The saturation field of the spin-1 Ising–Heisenberg bond-alternating chain with single-ion anisotropy and biquadratic exchange

Each cell n ∈ ℤ has spins aₙ and bₙ of length 1 (ħ = 1), and

H = H₀ − h Sᶻ_total, with H₀ = Σₙ [aₙ·bₙ + 0.5 bᶻₙaᶻₙ₊₁ + 0.25 [(aᶻₙ)² + (bᶻₙ)²] − 0.5 (aₙ·bₙ)²].

Bracket h_sat, the least h at which the polarized state is a ground state.

Bounds and percentage ranges are rounded outwards (lower ends down, upper ends up). Excesses come from the printed numbers.

The polarized state has ⟨H₀⟩ = 1 + 0.5 × 1 + 2 × 0.25 × 1 − 0.5 × 1 = 1.5 per cell. A magnon (one spin lowered by a step) of momentum k costs an eigenvalue of h + T, where the Hermitian matrix T has

T_aa = −1.75, T_bb = −1.75, T_ab = 1.

At every k, det(h + T) = (h − 2.75)(h − 0.75). The largest root in h is the same at every k (a flat band). Below it a magnon lowers the energy, so h_sat ≥ h₁ = 2.75.

N magnons that change H₀ by E prove h_sat ≥ −E/N. A site named twice is lowered twice. On Bloch sums of the magnon pairs a₁a₁, a₁b₁, a₁a₂ and b₁b₁ with momentum 0, H₀ changes by [[−3.5, 1.5, 0, −0.5], [1.5, −3, 0, 1.5], [0, 0, −3.5, 0], [−0.5, 1.5, 0, −3.5]], with lowest level at most −5.6794, so h_sat ≥ 2.8397, above h₁. Each row below limits the span from the first magnon to the last, in sites ordered a₁, b₁, a₂, …, which cramps the larger N.

N | greatest span | states | momentum | mean span | h_sat ≥ | above h₁?
2 | 48 | 98 | 0 | 0.4 | 2.83972 | yes
3 | 24 | 648 | 0 | 13.2 | 2.80981 | yes
4 | 12 | 860 | 0 | 7.3 | 2.83972 | yes
5 | 8 | 756 | 0 | 6.3 | 2.78114 | yes
6 | 6 | 432 | 0 | 4.6 | 2.69749 | no

The two magnons favour a₁b₁ (38.53%), a₁a₁ (30.74%) and b₁b₁ (30.74%), which as rounded add up to 100.01%.

From above, H is the sum of the translates of

K = a₁·b₁ + (1/2) bᶻ₁aᶻ₂ + (1/8) [(aᶻ₁)² + (aᶻ₂)²] + (1/4) (bᶻ₁)² − (1/2) (a₁·b₁)² − h[(1/2) (aᶻ₁ + aᶻ₂) + bᶻ₁],

whose polarized state lies below all its states with 1, 2, 3 and 4 magnons beyond h ≈ 3.436, 3.683, 2.847 and 2.278 respectively (no larger number needs more than the highest of these), so h_sat ≤ 3.683. Adding to K the best terms that cancel between translates gives 2.83973.

So 2.83972 ≤ h_sat ≤ 2.83973, which exceeds h₁ by 3.2 to 3.3%. The lower bound comes from the row with N = 2 and greatest span 48, and the upper from K with the best terms added, by separate certificates that are not printed.

With coupling g on (aₙ·bₙ)², and 2, 3 and 4 magnons kept within spans of only 32, 16 and 10 sites, which can understate or hide their binding:

g | h₁ | reached at | from 2 to 4 magnons | best upper bound on a₁…b₃
−0.25 | 2.75 | every k | not needed | 2.7501
−0.75 | 2.75 | every k | 3.2137 (N = 2) | 3.2138
−1 | 2.75 | every k | 3.5880 (N = 2) | 3.5881
−1.5 | 2.75 | every k | 4.3371 (N = 2) | 4.3372
−2 | 2.75 | every k | 5.0864 (N = 2) | 5.0865